A quadrilateral in the magnetic field B = 30

The vertices are (0, 0), (1, 0), (2, 1) and (1, 1). Bound the lowest eigenvalue λ₁ of the continuum (−i∇ − A)², with curl A = B and hard walls.

Bounds, including that on |A|, are rounded outwards (lower ones down, upper ones up). Percentages come from the printed bounds.

The flux is 30×1/2π = 4.77 quanta. Take A = B(0.2x − 0.6y + 0.1, 0.4x − 0.2y − 0.3).

corner | A/B | squared
(0, 0) | (0.1, −0.3) | 0.1
(1, 0) | (0.3, 0.1) | 0.1
(2, 1) | (−0.1, 0.3) | 0.1
(1, 1) | (−0.3, −0.1) | 0.1

So |A| ≤ 0.317B, and by the triangle inequality no √λₙ moves faster than 0.317 per unit of B. If the bound so carried for level n exceeds Ritz value n − 1, Lehmann–Goerisch restores tight lower bounds below n. Each step thus spends at least one level. At B = 0, where Lehmann–Goerisch starts the chain from Liu's bound on a higher level, 26.483 ≤ λ₁ ≤ 26.484. Each row carries one bound to the next field, checks it against the Ritz value below it, and encloses λ₁ there.

at the old B | new B | carried bound | Ritz | λ₁
λ₂₈ ≥ 446.1 | 0.2 | (√446.1 − 0.0634)² ≥ 443.4 | λ₂₇ ≤ 426.0 | 26.48 to 26.49
λ₂₇ ≥ 420.5 | 0.4 | (√420.5 − 0.0634)² ≥ 417.9 | λ₂₆ ≤ 410.4 | 26.48 to 26.49
λ₂₆ ≥ 404.8 | 0.6 | (√404.8 − 0.0634)² ≥ 402.2 | λ₂₅ ≤ 395.3 | 26.48 to 26.49
λ₂₄ ≥ 380.9 | 1.2 | (√380.9 − 0.1902)² ≥ 373.5 | λ₂₃ ≤ 362.9 | 26.50 to 26.51
λ₂₃ ≥ 359.7 | 1.4 | (√359.7 − 0.0634)² ≥ 357.2 | λ₂₂ ≤ 352.7 | 26.50 to 26.51
λ₂₀ ≥ 333.3 | 2.4 | (√333.3 − 0.317)² ≥ 321.8 | λ₁₉ ≤ 316.9 | 26.55 to 26.56
λ₁₉ ≥ 314.3 | 2.6 | (√314.3 − 0.0634)² ≥ 312.0 | λ₁₈ ≤ 308.1 | 26.56 to 26.57
λ₁₈ ≥ 304.8 | 4.2 | (√304.8 − 0.5072)² ≥ 287.3 | λ₁₇ ≤ 284.4 | 26.69 to 26.70
λ₁₇ ≥ 281.6 | 5.4 | (√281.6 − 0.3804)² ≥ 268.9 | λ₁₆ ≤ 265.2 | 26.83 to 26.84
λ₁₅ ≥ 258.9 | 7.6 | (√258.9 − 0.6974)² ≥ 236.9 | λ₁₄ ≤ 235.2 | 27.16 to 27.17
λ₁₄ ≥ 233.3 | 9.4 | (√233.3 − 0.5706)² ≥ 216.1 | λ₁₃ ≤ 215.2 | 27.53 to 27.54
λ₁₂ ≥ 210.9 | 11 | (√210.9 − 0.5072)² ≥ 196.4 | λ₁₁ ≤ 194.7 | 27.91 to 27.92
λ₁₁ ≥ 193.3 | 12.2 | (√193.3 − 0.3804)² ≥ 182.8 | λ₁₀ ≤ 181.1 | 28.24 to 28.25
λ₁₀ ≥ 180.2 | 13 | (√180.2 − 0.2536)² ≥ 173.4 | λ₉ ≤ 171.5 | 28.47 to 28.48
λ₉ ≥ 171.2 | 16.2 | (√171.2 − 1.0144)² ≥ 145.6 | λ₈ ≤ 144.0 | 29.55 to 29.56
λ₈ ≥ 143.6 | 17.4 | (√143.6 − 0.3804)² ≥ 134.6 | λ₇ ≤ 133.7 | 30.01 to 30.03
λ₇ ≥ 133.2 | 20.4 | (√133.2 − 0.951)² ≥ 112.1 | λ₆ ≤ 110.9 | 31.30 to 31.31
λ₆ ≥ 110.5 | 21 | (√110.5 − 0.1902)² ≥ 106.5 | λ₅ ≤ 105.6 | 31.58 to 31.59
λ₅ ≥ 105.3 | 24.2 | (√105.3 − 1.0144)² ≥ 85.51 | λ₄ ≤ 85.11 | 33.19 to 33.20
λ₄ ≥ 84.77 | 28 | (√84.77 − 1.2046)² ≥ 64.03 | λ₃ ≤ 63.28 | 35.35 to 35.36
λ₃ ≥ 63.18 | 30 | (√63.18 − 0.634)² ≥ 53.50 | λ₂ ≤ 47.15 | 36.5853 to 36.5866

After 21 steps with 511 quintic functions (6.4 s), 36.5853 ≤ λ₁ ≤ 36.5866, a width of 0.013% of the magnetic shift, which is about 36.5866 − 26.483 = 10.1036. Also 47.14 ≤ λ₂ ≤ 47.15. The Landau bound λ₁ ≥ B reaches 82% of λ₁, and the diamagnetic bound, which is the field-free 26.483, reaches 72%. Uncertified, the field-free state has the position covariance C ≈ [0.0385, 0.0185; 0.0185, 0.0306], so its shift B² det C/tr C ≈ 10.9 in the best linear gauge is 1.08 times the true one.